The lowest level of charges 6 and 5 in a plane at R = 0.063, by local energies

In atomic units and in the 2D continuum, one electron has h = −∇²/2 − 6/r₁ − 5/r₂, with the two centres fixed 0.063 apart. Bound its lowest energy E.

Final and intermediate bounds are rounded outwards (lower ones down, upper ones up), with their coefficients and those of P rounded in the safe direction. Gaps come from the printed bounds.

1. The united atom. Giving the centres 6/11 and 5/11 of the kinetic energy makes h an average of two atoms of charge 11, whose lowest level here has n = 1/2: E ≥ −11²/(1/2) = −242.

2. Separation. Put ξ = (r₁ + r₂)/0.063, η = (r₂ − r₁)/0.063, x = (1 − η)/2 and ψ = (ξ + c)^σ·e^(βη − pξ)P(x), with σ = 0.693/(2p) − 1/2. Then hψ/ψ + 2p²/0.063² = (GP/P − f)/(2r₁r₂), where y = 1/(ξ + c),
f = σ[2pc + σ − 2(p(c² − 1) + c(σ − 1/2))y + (σ − 1)(c² − 1)y²] and GP = x(1 − x)(4(p² − β²)P + 4βP′ − P″) + (1 − 2x)((β − 0.063)P − (1/2)P′).
By Barta's inequality, P > 0 and GP ≥ P·max f prove that h is at least −2p²/R², with R the distance between the centres. P comes from the power series, and a polynomial is nonnegative on [0, 1] if its coefficients' running sums are.
At p = 0.588, σ = 0.693/1.176 − 1/2 ≈ 0.089286, and c = 1.2 gives f ≤ 0.1340 + 0.0419y − 0.0357y² ≤ 0.1457 for 0 < y ≤ 1/2.2.
With β = 0.1, P = 1 − 0.218x + 0.329x² has GP − 0.1457P = 0.0003 + 0.0004726x + 0.011024932x² + 0.447061872x³ − 0.441839104x⁴, with running sums 0.0003, 0.0007726, 0.011797532, 0.458859404, 0.0170203.
So E ≥ −2·0.588²/0.063² = −1568/9 ≥ −174.223.
At p = 0.5779, σ = 0.693/1.1558 − 1/2 ≈ 0.099585, and c = 1.24 gives f ≤ 0.15265 + 0.03702y − 0.04820y² ≤ 0.15976 for 0 < y ≤ 1/2.24.
With β = 0.1, P = 1 − 0.2456x + 0.3027x² − 0.011x³ + 0.0239x⁴ has GP − 0.15976P = 0.00004 + 0.000083496x + 0.000574742016x² + 0.000518076812x³ + 0.025204475132x⁴ + 0.005217390036x⁵ − 0.030971379996x⁶, with running sums 0.00004, 0.000123496, 0.000698238016, 0.001216314828, 0.02642078996, 0.031638179996, 0.0006668.
So E ≥ −2·0.5779²/0.063² ≥ −168.289.
At p = 0.5772, σ = 0.693/1.1544 − 1/2 ≈ 0.10031, and c = 1.24 gives f ≤ 0.15366 + 0.03718y − 0.04851y² ≤ 0.16079 for 0 < y ≤ 1/2.24.
With β = 0.1, P = 1 − 0.24758x + 0.30089x² − 0.01178x³ + 0.02338x⁴ + 0.00086x⁵ + 0.00089x⁶ has GP − 0.16079P = 0.0000052882x + 0.0000567341512x² − 0.0000217040208x³ + 0.0000819611088x⁴ + 0.0000546204976x⁵ + 0.0031719485128x⁶ − 0.0021630808192x⁷ − 0.0011504490304x⁸, with running sums 0, 0.0000052882, 0.0000620223512, 0.0000403183304, 0.0001222794392, 0.0001768999368, 0.0033488484496, 0.0011857676304, 0.0000353186.
So E ≥ −2·0.5772²/0.063² ≥ −167.881.

3. The reverse inequality. If GP ≤ fP everywhere, ψ is a trial state with energy at most −2p²/0.063². With c = 1.24, p = 0.5734 gives f ≥ 0.159180 + 0.038049y − 0.050220y² ≥ 0.15918.
With β = 0, P = 1 − 0.44436x + 0.36518x² − 0.07679x³ + 0.03119x⁴ − 0.00439x⁵ + 0.00113x⁶ − 0.00015x⁷ has GP − 0.15918P = −0.0000218552x − 0.0000304530464x² − 0.0000293925104x³ − 0.0000472857728x⁴ − 0.0001247668848x⁵ − 0.0000922489392x⁶ + 0.0000853363248x⁷ − 0.0017022923072x⁸ + 0.000197272536x⁹, with running sums 0, −0.0000218552, −0.0000523082464, −0.0000817007568, −0.0001289865296, −0.0002537534144, −0.0003460023536, −0.0002606660288, −0.001962958336, −0.0017656858.
So E ≤ −2·0.5734²/0.063² ≤ −165.677.

Result: −167.881 ≤ E ≤ −165.677. Relative to the trial state's total binding, 165.677, the gaps are 46.1% (united atom), 5.2% (P of degree 2), 1.6% (P of degree 4) and 1.3% (P of degree 6). Numerical separation gives −167.803 (uncertified), 0.078 above the lower bound and 2.126 below the upper. At p = 0.5772, the best functions of ξ and η would have max f ≈ 0.160600 and min GP/P ≈ 0.160871 (uncertified), where the proof has 0.16079 for both.
With the centres' own energy 30/0.063, the total lies between 308.309 and 310.514, at least 380.309 above the separated limit −72.

Second case. One electron has h = −∇²/2 − 6/r₁ − 5/r₂, with the two centres fixed 0.13 apart.

1. The united atom. As in the last case.

2. Separation. Put ξ = (r₁ + r₂)/0.13, η = (r₂ − r₁)/0.13, x = (1 − η)/2 and ψ = (ξ + c)^σ·e^(βη − pξ)P(x), with σ = 1.43/(2p) − 1/2. Then hψ/ψ + 2p²/0.13² = (GP/P − f)/(2r₁r₂), where y = 1/(ξ + c),
f = σ[2pc + σ − 2(p(c² − 1) + c(σ − 1/2))y + (σ − 1)(c² − 1)y²] and GP = x(1 − x)(4(p² − β²)P + 4βP′ − P″) + (1 − 2x)((β − 0.13)P − (1/2)P′).
At p = 1.16, σ = 1.43/2.32 − 1/2 ≈ 0.11638, and c = 1 gives f ≤ 0.284 + 0.090y ≤ 0.329 for 0 < y ≤ 1/2.
With β = 0.3, P = 1 − 0.4x + 1.3x² has GP − 0.329P = 0.041 − 0.034x + 1.69794x² + 4.97608x³ − 6.52912x⁴, with running sums 0.041, 0.007, 1.70494, 6.68102, 0.1519.
So E ≥ −2·1.16²/0.13² = −26912/169 ≥ −159.243.
At p = 1.052, σ = 1.43/2.104 − 1/2 ≈ 0.17966, and c = 1.1 gives f ≤ 0.4481 + 0.0473y − 0.0309y² ≤ 0.4637 for 0 < y ≤ 1/2.1.
With β = 0.3, P = 1 − 0.59x + 0.86x² − 0.04x³ + 0.21x⁴ has GP − 0.4637P = 0.0013 + 0.022099x − 0.00621944x² + 0.1082312x³ + 0.8037886x⁴ − 0.062696x⁵ − 0.85403136x⁶, with running sums 0.0013, 0.023399, 0.01717956, 0.12541076, 0.92919936, 0.86650336, 0.012472.
So E ≥ −2·1.052²/0.13² ≥ −130.971.
At p = 1.0348, σ = 1.43/2.0696 − 1/2 ≈ 0.19095, and c = 1.12 gives f ≤ 0.47909 + 0.03166y − 0.03930y² ≤ 0.48547 for 0 < y ≤ 1/2.12.
With β = 0.2, P = 1 − 0.831x + 0.9442x² − 0.2498x³ + 0.2095x⁴ − 0.0157x⁵ + 0.0225x⁶ has GP − 0.48547P = 0.00003 + 0.00009973x + 0.00021316904x² − 0.000260561168x³ − 0.00005249204x⁴ + 0.002798921688x⁵ + 0.045095340168x⁶ + 0.046357926912x⁷ − 0.0927729936x⁸, with running sums 0.00003, 0.00012973, 0.00034289904, 0.000082337872, 0.000029845832, 0.00282876752, 0.047924107688, 0.0942820346, 0.001509041.
So E ≥ −2·1.0348²/0.13² ≥ −126.724.

3. The reverse inequality. If GP ≤ fP everywhere, ψ is a trial state with energy at most −2p²/0.13². With c = 1.12, p = 1.0263 gives f ≥ 0.490825 + 0.030929y − 0.040195y² ≥ 0.49082.
With β = 0.2, P = 1 − 0.84164x + 0.91747x² − 0.25621x³ + 0.19433x⁴ − 0.02031x⁵ + 0.01808x⁶ − 0.00122x⁷ has GP − 0.49082P = −0.0000162952x − 0.0000151572864x² − 0.0000273286164x³ − 0.0000143134768x⁴ − 0.0000315937496x⁵ − 0.0003227389664x⁶ + 0.0001872723164x⁷ − 0.071223318468x⁸ + 0.0049448634472x⁹, with running sums 0, −0.0000162952, −0.0000314524864, −0.0000587811028, −0.0000730945796, −0.0001046883292, −0.0004274272956, −0.0002401549792, −0.0714634734472, −0.06651861.
So E ≤ −2·1.0263²/0.13² ≤ −124.649.

Result: −126.724 ≤ E ≤ −124.649. Relative to the trial state's total binding, 124.649, the gaps are 94.1% (united atom), 27.8% (P of degree 2), 5.1% (P of degree 4) and 1.7% (P of degree 6). Numerical separation gives −126.490 (uncertified). At p = 1.0348, the best functions of ξ and η would have max f ≈ 0.485342 and min GP/P ≈ 0.487452 (uncertified), where the proof has 0.48547 for both.
With the centres' own energy 30/0.13, the total lies between 104.045 and 106.121, at least 176.045 above the separated limit −72.

Third case. One electron has h = −∇²/2 − 6/r₁ − 5/r₂, with the two centres fixed 0.19 apart.

1. The united atom. As in the last case.

2. Separation. Put ξ = (r₁ + r₂)/0.19, η = (r₂ − r₁)/0.19, x = (1 − η)/2 and ψ = (ξ + c)^σ·e^(βη − pξ)P(x), with σ = 2.09/(2p) − 1/2. Then hψ/ψ + 2p²/0.19² = (GP/P − f)/(2r₁r₂), where y = 1/(ξ + c),
f = σ[2pc + σ − 2(p(c² − 1) + c(σ − 1/2))y + (σ − 1)(c² − 1)y²] and GP = x(1 − x)(4(p² − β²)P + 4βP′ − P″) + (1 − 2x)((β − 0.19)P − (1/2)P′).
At p = 1.7, σ = 2.09/3.4 − 1/2 ≈ 0.11471, and c = 1 gives f ≤ 0.41 + 0.09y ≤ 0.46 for 0 < y ≤ 1/2.
With β = 0.5, P = 1 − 0.3x + 3x² has GP − 0.46P = 0.085x + 10.608x² + 20.988x³ − 31.68x⁴, with running sums 0, 0.085, 10.693, 31.681, 0.001.
So E ≥ −2·1.7²/0.19² = −57800/361 ≥ −160.111.
At p = 1.47, σ = 2.09/2.94 − 1/2 ≈ 0.21088, and c = 1 gives f ≤ 0.665 + 0.122y ≤ 0.726 for 0 < y ≤ 1/2.
With β = 0.5, P = 1 − 0.9x + 1.5x² − 0.1x³ + 0.7x⁴ has GP − 0.726P = 0.034 + 0.198x − 0.03884x² + 0.15624x³ + 4.94104x⁴ + 0.08088x⁵ − 5.35052x⁶, with running sums 0.034, 0.232, 0.19316, 0.3494, 5.29044, 5.37132, 0.0208.
So E ≥ −2·1.47²/0.19² = −43218/361 ≥ −119.718.
At p = 1.404, σ = 2.09/2.808 − 1/2 ≈ 0.24430, and c = 1.08 gives f ≤ 0.8006 + 0.0208y − 0.0307y² ≤ 0.8042 for 0 < y ≤ 1/2.08.
With β = 0.5, P = 1 − 0.99x + 1.26x² − 0.22x³ + 0.46x⁴ + 0.09x⁵ + 0.11x⁶ has GP − 0.8042P = 0.0008 + 0.004122x + 0.00022864x² + 0.038468x³ + 0.05446928x⁴ + 0.19202952x⁵ + 1.72243832x⁶ − 1.25050272x⁷ − 0.75733504x⁸, with running sums 0.0008, 0.004922, 0.00515064, 0.04361864, 0.09808792, 0.29011744, 2.01255576, 0.76205304, 0.004718.
So E ≥ −2·1.404²/0.19² ≥ −109.209.

3. The reverse inequality. If GP ≤ fP everywhere, ψ is a trial state with energy at most −2p²/0.19². With c = 1.08, p = 1.373 gives f ≥ 0.84253 + 0.01542y − 0.03211y² ≥ 0.8425.
With β = 0.6, P = 1 − 0.865x + 0.9046x² − 0.1364x³ + 0.2544x⁴ + 0.0509x⁵ + 0.0484x⁶ + 0.0115x⁷ has GP − 0.8425P = −0.0001715x + 0.00007816x² − 0.0006658864x³ + 0.000652844x⁴ − 0.0026805972x⁵ + 0.001183994x⁶ − 0.00017304x⁷ − 0.4277390404x⁸ − 0.070155934x⁹, with running sums 0, −0.0001715, −0.00009334, −0.0007592264, −0.0001063824, −0.0027869796, −0.0016029856, −0.0017760256, −0.429515066, −0.499671.
So E ≤ −2·1.373²/0.19² ≤ −104.439.

Result: −109.209 ≤ E ≤ −104.439. Relative to the trial state's total binding, 104.439, the gaps are 132% (united atom), 53.3% (P of degree 2), 14.6% (P of degree 4) and 4.6% (P of degree 6). Numerical separation gives −107.304 (uncertified). At p = 1.404, the best functions of ξ and η would have max f ≈ 0.80366 and min GP/P ≈ 0.83201 (uncertified), where the proof has 0.8042 for both.
With the centres' own energy 30/0.19, the total lies between 48.685 and 53.456, at least 120.685 above the separated limit −72.